Building Bazley's bound for ¹A′, ³A′ and ³A″ in BeH₂⁴⁺ (triangle with sides R and 3R/2 at 90°, R = 1.25 bohr)

Two electrons move in the continuum around fixed nuclei: Be is a distance R from H(1) and H(2) is 3R/2 from it, at an angle of 90°, where R = 1.25. In atomic units Ĥ = h₁ + h₂ + 1/r₁₂, with h = −∇²/2 − 4/r_Be − 1/r_H(1) − 1/r_H(2). Energies omit the nuclear repulsion, 4/1.25 + 1/1.875 + 4/2.2535 ≈ 5.508. The point group is Cs, with Be at (0.52, 0, 0), H(1) at (−0.48, −0.75, 0) and H(2) at (−1.60, 0.75, 0). In each of the sectors ¹A′ (totally symmetric), ³A′ and ³A″ (transforming like z), the levels are E₀ ≤ E₁ ≤ …, with each multiplet counted once. Which configurations carry the lower bound on E₀?

Bounds are rounded outwards (lower ones down, upper ones up). Gaps and percentages come from the printed numbers.

The states of h below −1.37 are counted by the eigenvalues above 1 of its Birman–Schwinger kernel. Expanding that in 1518 Sturmians, with a bound on the rest, shows that eigenvalue number 15 is at most 0.96, so there are only 14: 10×a′ + 4×a″. Gaussian orbitals |i⟩ approximate those, and 11×a′ + 4×a″ more, marked °, allow for correlation. Bounds on their residuals prove h ≥ Σ eᵢ|i⟩⟨i| − 1.37(1 − P), where P projects on all 29. These are the main ones used below, with their radius about the centre of charge, their mean inverse distance from each kind of centre (which shows where they sit) and their e:

orbital | √⟨r²⟩ | ⟨1/r_Be⟩ | ⟨1/r_H(1)⟩ | ⟨1/r_H(2)⟩ | e
1a′ | 0.668 | 4.00 | 0.81 | 0.45 | −9.259
2a′ | 1.13 | 1.03 | 1.45 | 0.60 | −3.810
3a′ | 1.33 | 0.99 | 0.74 | 0.60 | −3.201
1a″ | 1.31 | 1.05 | 0.71 | 0.44 | −3.096
4a′ | 1.7 | 1.06 | 0.53 | 0.36 | −2.852
5a′ | 2.0 | 0.64 | 0.59 | 1.16 | −2.322
6a′ | 1.9 | 0.68 | 0.80 | 0.51 | −2.014
2a″ | 2.1 | 0.58 | 0.57 | 0.52 | −1.858
7a′ | 2.4 | 0.55 | 0.58 | 0.41 | −1.762
4a″ | 2.8 | 0.52 | 0.41 | 0.30 | −1.549
10a′ | 3.3 | 0.51 | 0.33 | 0.25 | −1.434
11a′° | 2.1 | 0.78 | 0.70 | 0.58 | −1.103
5a″° | 2.2 | 0.92 | 0.52 | 0.38 | −0.783
14a′° | 2.2 | 0.87 | 0.75 | 0.65 | −0.606
6a″° | 1.9 | 0.95 | 0.81 | 0.44 | −0.477
17a′° | 2.1 | 0.93 | 0.95 | 0.43 | −0.403
8a″° | 0.98 | 2.63 | 0.81 | 0.44 | 2.928
19a′° | 0.95 | 2.93 | 1.08 | 0.50 | 2.996
21a′° | 0.95 | 5.81 | 0.77 | 0.43 | 5.539

Without repulsion a configuration has its bare energy, the sum of its e. A state with an electron outside P is only known to lie above −9.259 − 1.37 = −10.629, a ceiling on every bound from these orbitals. Bazley's projection restores part of the repulsion: by Cauchy–Schwarz, 1/r₁₂ is at least the operator that is (Q r₁₂ Q)⁻¹ on a set Q of configurations and 0 elsewhere, so that replacement lowers every level. A bound is set either by an eigenvalue of the matrix inside Q or by something left outside. Q starts from the lowest configuration. Each later step adds the lowest one outside if that holds the bound down, and otherwise the one that gains most at that step. The first few give a certificate: with their bare energies D on a diagonal and a rounded matrix M ≥ Q r₁₂ Q, completing squares in D + M⁻¹ − x leaves as many negative ones as there are eigenvalues below x. That is done with the exact M⁻¹ and shown rounded, without terms under 0.0005, and rounding M and x can leave it a little below the table's row for the same configurations. The conclusions use each table's last row, and not these short certificates.

¹A′ has 21·22/2 (a′⊗a′) + 8·9/2 (a″⊗a″) = 267 configurations. From above, 128 correlated Gaussians give −16.1603, which leaves 2.3577 to recover from bare (1a′)².

added to Q | its bare energy | bound set by | E₀ ≥ | recovered
(1a′)² | −9.259 − 9.259 = −18.518 | Q's matrix | −16.692 | 77.4%
1a′ 21a′° | −9.259 + 5.539 = −3.720 | Q's matrix | −16.656 | 79.0%
1a′ 4a′ | −9.259 − 2.852 = −12.111 | Q's matrix | −16.613 | 80.8%
1a′ 2a′ | −9.259 − 3.810 = −13.069 | Q's matrix | −16.589 | 81.8%
1a′ 14a′° | −9.259 − 0.606 = −9.865 | Q's matrix | −16.573 | 82.5%
1a′ 10a′ | −9.259 − 1.434 = −10.693 | Q's matrix | −16.556 | 83.2%
1a′ 17a′° | −9.259 − 0.403 = −9.662 | Q's matrix | −16.540 | 83.9%
all 267 |  | Q's matrix | −16.328 | 92.9%

For the first three, with x = −16.615:

rows of M | rows of M⁻¹, to four decimals | diagonal of D + M⁻¹ − x
0.548  −0.088  −0.126 | 1.9173  0.2904  0.1993 | 0.0143
−0.088  0.653  −0.105 | 0.2904  1.5946  0.1495 | 14.4896
−0.126  −0.105  1.365 | 0.1993  0.1495  0.7625 | 5.2665

The quadratic form is about 14.490(v₂ + 0.020v₁ + 0.010v₃)² + 5.265(v₃ + 0.037v₁)² + 0.0011v₁². Outside Q nothing is below 1a′ 2a′ at −13.069, so E₀ ≥ −16.615, against the table's −16.613.

³A′ has 21·20/2 (a′⊗a′) + 8·7/2 (a″⊗a″) = 238 configurations. From above, 256 correlated Gaussians give −12.2369, which leaves 0.8321 to recover from bare 1a′ 2a′.

added to Q | its bare energy | bound set by | E₀ ≥ | recovered
1a′ 2a′ | −9.259 − 3.810 = −13.069 | 1a′ 3a′ | −12.460 | 73.2%
1a′ 3a′ | −9.259 − 3.201 = −12.460 | Q's matrix | −12.330 | 88.8%
1a′ 5a′ | −9.259 − 2.322 = −11.581 | Q's matrix | −12.321 | 89.9%
1a′ 6a′ | −9.259 − 2.014 = −11.273 | Q's matrix | −12.313 | 90.9%
1a′ 11a′° | −9.259 − 1.103 = −10.362 | Q's matrix | −12.304 | 91.9%
1a′ 7a′ | −9.259 − 1.762 = −11.021 | Q's matrix | −12.298 | 92.7%
1a′ 19a′° | −9.259 + 2.996 = −6.263 | Q's matrix | −12.294 | 93.1%
all 238 |  | Q's matrix | −12.253 | 98.1%

For the first three, with x = −12.322:

rows of M | rows of M⁻¹, to four decimals | diagonal of D + M⁻¹ − x
1.352  −0.061  0.236 | 0.7543  0.0153  −0.0801 | 0.0073
−0.061  1.356  −0.316 | 0.0153  0.7638  0.1099 | 0.6258
0.236  −0.316  2.163 | −0.0801  0.1099  0.4871 | 1.2281

The quadratic form is about 1.228(v₃ − 0.065v₁ + 0.089v₂)² + 0.616(v₂ + 0.036v₁)² + 0.0013v₁². Outside Q nothing is below 1a′ 4a′ at −12.111, so E₀ ≥ −12.322, against the table's −12.321.

³A″ has 21·8 (a′⊗a″) = 168 configurations. From above, 256 correlated Gaussians give −11.4654, which leaves 0.8896 to recover from bare 1a′ 1a″.

added to Q | its bare energy | bound set by | E₀ ≥ | recovered
1a′ 1a″ | −9.259 − 3.096 = −12.355 | Q's matrix | −11.570 | 88.2%
1a′ 4a″ | −9.259 − 1.549 = −10.808 | Q's matrix | −11.553 | 90.2%
1a′ 5a″° | −9.259 − 0.783 = −10.042 | Q's matrix | −11.541 | 91.5%
1a′ 2a″ | −9.259 − 1.858 = −11.117 | Q's matrix | −11.531 | 92.6%
1a′ 8a″° | −9.259 + 2.928 = −6.331 | Q's matrix | −11.525 | 93.3%
1a″ 4a′ | −3.096 − 2.852 = −5.948 | Q's matrix | −11.520 | 93.9%
1a′ 6a″° | −9.259 − 0.477 = −9.736 | Q's matrix | −11.516 | 94.3%
all 168 |  | Q's matrix | −11.483 | 98.0%

For the first three, with x = −11.542:

rows of M | rows of M⁻¹, to four decimals | diagonal of D + M⁻¹ − x
1.273  −0.318  −0.179 | 0.8327  0.1248  0.1136 | 0.0197
−0.318  2.585  −0.508 | 0.1248  0.4274  0.1280 | 1.1614
−0.179  −0.508  1.870 | 0.1136  0.1280  0.5804 | 2.0804

The quadratic form is about 2.080(v₃ + 0.055v₁ + 0.062v₂)² + 1.153(v₂ + 0.102v₁)² + 0.0015v₁². Outside Q nothing is below 1a′ 2a″ at −11.117, so E₀ ≥ −11.542, against the table's −11.541.

Taking out of the full Q every configuration with an orbital of one symmetry lowers the bounds by:

orbitals | ¹A′ | ³A′ | ³A″
a′ | 2.190 (to bare (1a′)²) | 0.816 (to bare 1a′ 2a′) | 0.872 (to bare 1a′ 1a″)
a″ | 0.035 | 0.003 | 0.872 (to bare 1a′ 1a″)

The full bounds took 13 s. In the vector that attains each (uncertified), the slack comes from the projected repulsion and from replacing h by e. Those two parts reach from the unrounded bound up to that vector's own true energy, and so need not add up to the gap to the Gaussians' upper bound. That gap is also given relative to the ionization energy (the ion's ground energy, from a separate trial function, less this level's upper bound: −9.249 + 16.160 = 6.911 for ¹A′, −9.249 + 12.236 = 2.987 for ³A′, −9.249 + 11.465 = 2.216 for ³A″).

sector | leading weights | true − projected repulsion | ⟨h₁ + h₂⟩ − bare | gap
¹A′ | (1a′)² 0.987, 1a′ 2a′ 0.0036, 1a′ 4a′ 0.0036 | 2.2520 − 2.0924 = 0.1596 | 0.0230 | 0.1677 (2.4%)
³A′ | 1a′ 2a′ 0.973, 1a′ 5a′ 0.0086, 1a′ 6a′ 0.0045 | 0.7772 − 0.7726 = 0.0046 | 0.0121 | 0.0161 (0.54%)
³A″ | 1a′ 1a″ 0.962, 1a′ 4a″ 0.016, 1a′ 2a″ 0.015 | 0.8173 − 0.8104 = 0.0069 | 0.0124 | 0.0176 (0.79%)